Critical couplings of the finite-range well r(1 − r⁴)², from Birman–Schwinger traces

In the continuum in three dimensions, H = −∇² − g v(r) (ħ = 1, mass ½), with v(r) = r(1 − r⁴)² for r < 1 and v = 0 beyond. Bound states with ℓ = 0 appear at couplings g₁ < g₂ < …. Bound the first two from the sums Tₙ = Σⱼ gⱼ⁻ⁿ, then repeat for ℓ = 1 and for ℓ = 2.

Bounds are rounded outwards (lower ones down, upper ones up). Percentages come from the printed numbers.

At zero energy the radial function is f, with f″ + 2f′/r = −g v f and f(0) = 1. It joins 1/r at r = 1 when the Jost function D(g) = f(1) + f′(1) vanishes. In f = Σ(−g)ⁿfₙ, with f₀ = 1, the step from v fₙ to fₙ₊₁ turns r^p into r^(p+2)/((p + 2)(p + 3)). With D = Σ(−g)ⁿdₙ, so that dₙ₊₁ = ∫₀¹ r v fₙ dr:

v f₀ = r − 2r⁵ + r⁹
f₁ = r³/12 − r⁷/28 + r¹¹/132
d₁ = 1/3 − 2/7 + 1/11 = 32/231 ≈ 0.1385281
v f₁ = r⁴/12 − 17r⁸/84 + 25r¹²/154 − 47r¹⁶/924 + r²⁰/132
f₂ = r⁶/504 − 17r¹⁰/9240 + 5r¹⁴/6468 − 47r¹⁸/316008 + r²²/66792
d₂ = 1/72 − 17/840 + 25/2156 − 47/16632 + 1/2904 = 2213/800415 ≈ 0.002764816
d₃ ≈ 0.00002171497, d₄ ≈ 9.096657×10⁻⁸

Decimals are shown rounded, and later steps use unrounded values. D is the determinant Π(1 − g/gⱼ) of a positive kernel, so T₁ = d₁, T₂ = d₁T₁ − 2d₂, and so on by Newton's identities:

T₂ = 1024/53361 − 4426/800415 = 142/10395 ≈ 0.01366041
T₃ = 4544/2401245 − 70816/184895865 + 18741607648/287691083705025 ≈ 0.001574492
T₄ ≈ 0.00021811142 − 0.00003776853 + 3.00813×10⁻⁶ − 3.6387×10⁻⁷ ≈ 0.0001829872

Positivity means Tₙ^(−1/n) < g₁ < Tₙ₋₁/Tₙ. By Bonferroni's inequalities, the first zero of D cut off at order n is a lower bound for odd n and an upper one for even n. A validated node count gives 8.598100 < g₁ < 8.598101, and brackets give each printed bound's relative error, from the middle of that interval.

n | Tₙ^(−1/n) | Tₙ₋₁/Tₙ | zero at order n
1 | 7.21 (16%) | none | 7.21 (16%)
2 | 8.555 (0.50%) | 10.15 (18%) | 8.75 (1.8%)
3 | 8.5958 (0.027%) | 8.677 (0.92%) | 8.5930 (0.059%)
4 | 8.59794 (0.0019%) | 8.6044 (0.073%) | 8.59822 (0.0014%)

Four traces also define a 2×2 Ritz problem, (T₁ − gT₂)(T₃ − gT₄) = (T₂ − gT₃)², or g² − 185.9357g + 1525.210 = 0. Its roots G₁ ≈ 8.60073 and G₂ ≈ 177.33 give g₁ ≤ 8.6008, 2.3 times closer than T₃/T₄, and g₂ ≤ 177.4. Taking G₂⁻⁴ ≈ 1.01×10⁻⁹ out of T₄ raises that trace's bound from 8.597948 to g₁ ≥ 8.597960, which removes 7.9% of its error. Taking G₁⁻² ≈ 0.0135185 out of T₂ gives g₂ ≥ 83.9, which is 11% below the node count's g₂ ≈ 94.176.

For ℓ = 1, the divisor is (p + 2)(p + 5) and D = f(1) + f′(1)/3:
v f₀ = r − 2r⁵ + r⁹
f₁ = r³/18 − r⁷/35 + r¹¹/154
d₁ = 1/9 − 2/21 + 1/33 = 32/693 ≈ 0.04617605
v f₁ = r⁴/18 − 44r⁸/315 + 59r¹²/495 − 16r¹⁶/385 + r²⁰/154
f₂ = r⁶/972 − 22r¹⁰/20475 + 59r¹⁴/117810 − 8r¹⁸/72765 + r²²/84700
d₂ = 1/324 − 22/4725 + 59/20790 − 8/10395 + 1/10164 = 1024/1715175 ≈ 0.0005970236
d₃ ≈ 3.574548×10⁻⁶, d₄ ≈ 1.229668×10⁻⁸
T₂ = 1024/480249 − 2048/1715175 = 1024/1091475 ≈ 0.0009381800
T₃ = 32768/756392175 − 32768/1188616275 + 9478200967168/883860083993761875 ≈ 0.00002647690
T₄ ≈ 1.22259837×10⁻⁶ − 5.6011562×10⁻⁷ + 1.6505849×10⁻⁷ − 4.918674×10⁻⁸ ≈ 7.783545×10⁻⁷
Then g² − 380.0414g + 11722.34 = 0, so 33.667 ≤ g₁ ≤ 33.87 and, from T₂, 123 ≤ g₂ ≤ 347.

For ℓ = 2, the divisor is (p + 2)(p + 7) and D = f(1) + f′(1)/5:
v f₀ = r − 2r⁵ + r⁹
f₁ = r³/24 − r⁷/42 + r¹¹/176
d₁ = 1/15 − 2/35 + 1/55 = 32/1155 ≈ 0.02770563
v f₁ = r⁴/24 − 3r⁸/28 + 117r¹²/1232 − 65r¹⁶/1848 + r²⁰/176
f₂ = r⁶/1584 − r¹⁰/1400 + 117r¹⁴/327712 − 65r¹⁸/765072 + r²²/104544
d₂ = 1/720 − 3/1400 + 117/86240 − 13/33264 + 1/19360 = 4219/16008300 ≈ 0.0002635508
d₃ ≈ 1.269225×10⁻⁶, d₄ ≈ 3.690874×10⁻⁹
T₂ = 1024/1334025 − 4219/8004150 = 1/4158 ≈ 0.0002405002
T₃ = 16/2401245 − 33752/4622396625 + 966559736/253845073857375 = 27136/8562829275 ≈ 3.169046×10⁻⁶
T₄ ≈ 8.7800409×10⁻⁸ − 6.3384027×10⁻⁸ + 3.5164682×10⁻⁸ − 1.4763495×10⁻⁸ ≈ 4.481757×10⁻⁸
Then g² − 651.7441g + 40718.56 = 0, so 68.73 ≤ g₁ ≤ 70.0 and, from T₂, 165 ≤ g₂ ≤ 582.

In these two cases node counts give g₁ ≈ 33.689 and 68.918, and g₂ ≈ 150.28 and 215.83, so g₂/g₁ goes from 11.0 to 4.46 and 3.13. Bargmann's 1/T₁ now falls short of g₁ by 36% and 48%, and T₂^(−1/2) by 3.1% and 6.4%. Since 70.0 < 83.9, the first ℓ = 2 level binds before the second ℓ = 0 level.